The Neumann gap of a hexomino

· A · ·
B C D E
F · · ·

With ∂ψ/∂n = 0 on the boundary of these 6 unit squares, the continuum −∇² has λ₁ = 0. Bound λ₂. Where does the comparison with a graph lose?

Bounds are rounded outwards (lower ones down, upper ones up). Widths come from the printed bounds.

Let m be the mean of ψ on a square. Over adjacent pairs, Σ(m − m′)² ≤ ∫|∇ψ|², and the variance within the squares is at most ∫|∇ψ|²/π². Adding the variances between and within them gives 1/λ₂ ≤ 1/a + 1/π², where a is the gap of the squares' graph Laplacian.

The graph is a tree. Join every pair of squares by its path. By Cauchy–Schwarz, 6/a is at most the largest total length of the paths through one link.

link | smaller side | sizes | each side's summed distances to it | total length
BC | BF | 2, 4 | 1, 4 | 2×4 + 4×1 + 2×4 = 20
CD | DE | 2, 4 | 1, 4 | 2×4 + 4×1 + 2×4 = 20
BF | F | 1, 5 | 0, 8 | 5 + 8 = 13
DE | E | 1, 5 | 0, 8 | 5 + 8 = 13
AC | A | 1, 5 | 0, 6 | 5 + 6 = 11

So a ≥ 3/10 and λ₂ ≥ 0.291. The Laplacian has the diagonal (1, 2, 3, 2, 1, 1). With 0.381 taken off it, the pivots are 0.619, 1.62, 0.386, −0.973, 1.65, 0.0027. Only D's is negative, so a > 0.381 and λ₂ ≥ 0.366. From above, try a bilinear ψ with these corner values:

  ·  −1  −2   ·   ·
−10  −4   2  13  17
−11  −8   4  13  17
−12 −13   ·   ·   ·

Summed from A to F, ∫|∇ψ|² = (88 + 168 + 528 + 610 + 96 + 76)/6 = 261, ∫ψ² = (88 + 2532 + 336 + 2608 + 8148 + 4390)/36 = 3017/6 and ∫ψ = 1. Without its mean, ψ gives λ₂ ≤ 0.520. On triangles of diameter h, Crouzeix–Raviart elements with Liu's correction, and conforming linear ones, give these lower and upper bounds:

h | edges | lower | upper | width/upper | time
1 | 43 | 0.410 | 0.526 | 22% | 30 ms
1/2 | 158 | 0.443 | 0.488 | 9.2% | 20 ms
1/4 | 604 | 0.456 | 0.474 | 3.8% | 40 ms
1/8 | 2360 | 0.4612 | 0.4678 | 1.4% | 0.1 s (also bounding λ₃ to λ₆)

Test each step on an accurate normalized trial state, of energy 0.4645 (uncertified). Its Σ(m − m′)² is 0.377, which is 81% of that energy. Its means carry 96.5% of the norm, and their Rayleigh quotient on the graph is 0.391, against a ≈ 0.382. The largest jumps in m are 0.41 at CD, 0.31 at BC, 0.29 at DE and 0.16 at BF.